Ground-space overlaps and the gap of an AKLT chain with uniaxial anisotropy

On an infinite chain with the spin-1 states |+⟩, |0⟩, |−⟩, Ω has amplitudes ⋯A(s₁)A(s₂)⋯, where
A(+) = [[0,1/4], [0,0]]
A(0) = [[1,0], [0,−1]]
A(−) = [[0,0], [−1,0]]
In H = Σhᵢ, each h projects 2 adjacent sites on the kernel of their density matrix in Ω. Bound the bulk gap Δ.

All bounds are rounded outwards (lower ones down, upper ones up). Percentages come from the printed bounds.

The entries of A(s₁)A(s₂) give the 2-site states that occur in Ω:
(1,1): −(1/4)|+−⟩ + |00⟩
(1,2): −(1/4)|+0⟩ + (1/4)|0+⟩
(2,1): |0−⟩ − |−0⟩
(2,2): |00⟩ − (1/4)|−+⟩
They span 4 of 9 dimensions. Products of length 2 span all 2×2 matrices and 3 sites have exactly 4 zero-energy states. So on any longer stretch those differ only by their end indices, and Ω is the infinite chain's only one.

Lower bounds. Let εₘ be the least nonzero level of m consecutive terms with open ends. Terms more than 1 apart commute, so their products are ≥ 0, and ‖h‖ ≤ 1. Squaring the block and adding its translates, as Knabe did, then gives Δ ≥ (mεₘ − 1)/(m − 1), which no length below makes positive. Gosset and Mozgunov's weights j(m + 1 − j) on the terms give (28/27)(ε₆ − 3/28) at m = 6. A semidefinite program also finds a γ for which H² − γH splits into positive m-term pieces and positive distant products, so Δ ≥ γ.
m | largest matrix | εₘ ≥ | Gosset–Mozgunov | unknowns in the program | γ | seconds
2 | 7 | 1/2 | none | 5 | none | 0.01
3 | 19 | 0.2982 | none | 59 | 0.0103 | 0.07
4 | 51 | 0.2007 | 0.000833 | 525 | 0.0153 | 0.3
5 | 141 | 0.1469 | 0.00442 | 4407 | 0.0183 | 21
6 | 393 | 0.1143 | 0.00742 | – | not run | 0.4

The transfer map E(X) = ΣA(s)XA(s)ᵀ is [[16,1], [16,16]]/16 on X₁₁,X₂₂ and −1 on X₁₂ (likewise transposed). From (x + 1)²(4x − 3)(4x − 5) = 0 its top eigenvalue is λ = 5/4, with left eigenvector L = diag(4, 1) and right R = diag(1, 4). The next in modulus is −1, so the correlation length is 4.48.

Inner products of n-site ground states are entries of Eⁿ, here block by block:
E²: [[17,2], [32,17]]/16; 1
E³: [[304,49], [784,304]]/256; −1
E⁴: [[353,68], [1088,353]]/256; 1
E⁵: [[421/256,1441/4096], [1441/256,421/256]]; −1
They fix δ = ‖G_XY G_YZ − G_XYZ‖, where G projects on the zero-energy states of adjacent stretches X, Y, Z. Following Fannes, Nachtergaele and Werner, cover the chain by blocks XY of m terms, s = |X| = |Z| sites apart. Each is at least εₘ(1 − G), and those projectors add up to an operator with gap at least 1 − 2δ. Averaging over the s placements gives Δ ≥ (s/m)εₘ(1 − 2δ):
2+1+2 sites: δ ≤ 0.654, no bound
2+2+2 sites: δ² = 64/289, δ ≤ 0.471, Δ ≥ (2/3)·0.2982·0.058 ≥ 0.0115
3+2+3 sites: δ ≤ 0.545, no bound
3+3+3 sites: δ² = 64/361, δ ≤ 0.422, Δ ≥ (3/5)·0.1469·0.156 ≥ 0.0137
4+3+4 sites: δ ≤ 0.459, Δ ≥ (4/6)·0.1143·0.082 ≥ 0.00624
Nachtergaele's martingale method instead sorts an excitation by the leftmost site Z at which it leaves the ground space. If YZ has n sites and m terms, X is infinite and δ√n < 1, then Δ ≥ εₘ(1 − δ√n)²/m:
∞+2+1 sites: δ ≤ 0.458, δ√3 ≤ 0.794, Δ ≥ 1/2·0.206²/2 ≥ 0.0106
∞+3+1 sites: δ ≤ 0.348, δ√4 ≤ 0.696, Δ ≥ 0.2982·0.304²/3 ≥ 0.00918
∞+4+1 sites: δ ≤ 0.27, δ√5 ≤ 0.604, Δ ≥ 0.2007·0.396²/4 ≥ 0.00786
∞+5+1 sites: δ ≤ 0.213, δ√6 ≤ 0.522, Δ ≥ 0.1469·0.478²/5 ≥ 0.00671
∞+6+1 sites: δ ≤ 0.169, δ√7 ≤ 0.448, Δ ≥ 0.1143·0.552²/6 ≥ 0.00580

One site has density matrix [[1,0,0], [0,8,0], [0,0,1]]/10. A single mode Σₓe^(ikx)(Oₓ − ⟨O⟩)Ω is orthogonal to Ω, so Δ is at most its energy f/S, where f and S are the Fourier sums over all x of ⟨O₀†HOₓ⟩ and of the connected Cₓ = ⟨O₀†Oₓ⟩. Leaving out each O that repeats a bound:
O | ⟨O⟩ | C₀, C₁, C₂ | f | k | S | Δ ≤
Sᶻ | 0 | 1/5, −1/25, −3/125 | 164/825 − (164/825) cos k | π/3 | 4/19 | 0.473
|+⟩⟨+| | 1/10 | 9/100, −1/100, −3/500 | 82/825 − (2/25) cos k | 0 | 1/25 | 16/33
|+⟩⟨0| | 0 | 4/5, −2/25, 8/125 | 724/825 + (332/825) cos k | π | 8/5 | 49/165
|+⟩⟨−| | 0 | 1/10, 0, 0 | 3/25 − (2/25) cos k | 0 | 1/10 | 2/5
|0⟩⟨+| | 0 | 1/10, −2/25, 8/125 | 41/1650 − (4/825) cos k | π | 9/10 | 49/1485
Optimizing a plane wave of one tensor that replaces the A's on 1, 2, 3, 4, 5 sites (8, 24, 72, 216, 648 parameters, 3 s) gives Δ ≤ 0.0244, 0.0244, 0.0243, 0.0243, 0.0243 at k = π.

So 0.0183 ≤ Δ ≤ 0.0243, a width of 25% of the upper bound. Overlapping blocks reach 56% of the upper bound, and the martingale method 44%.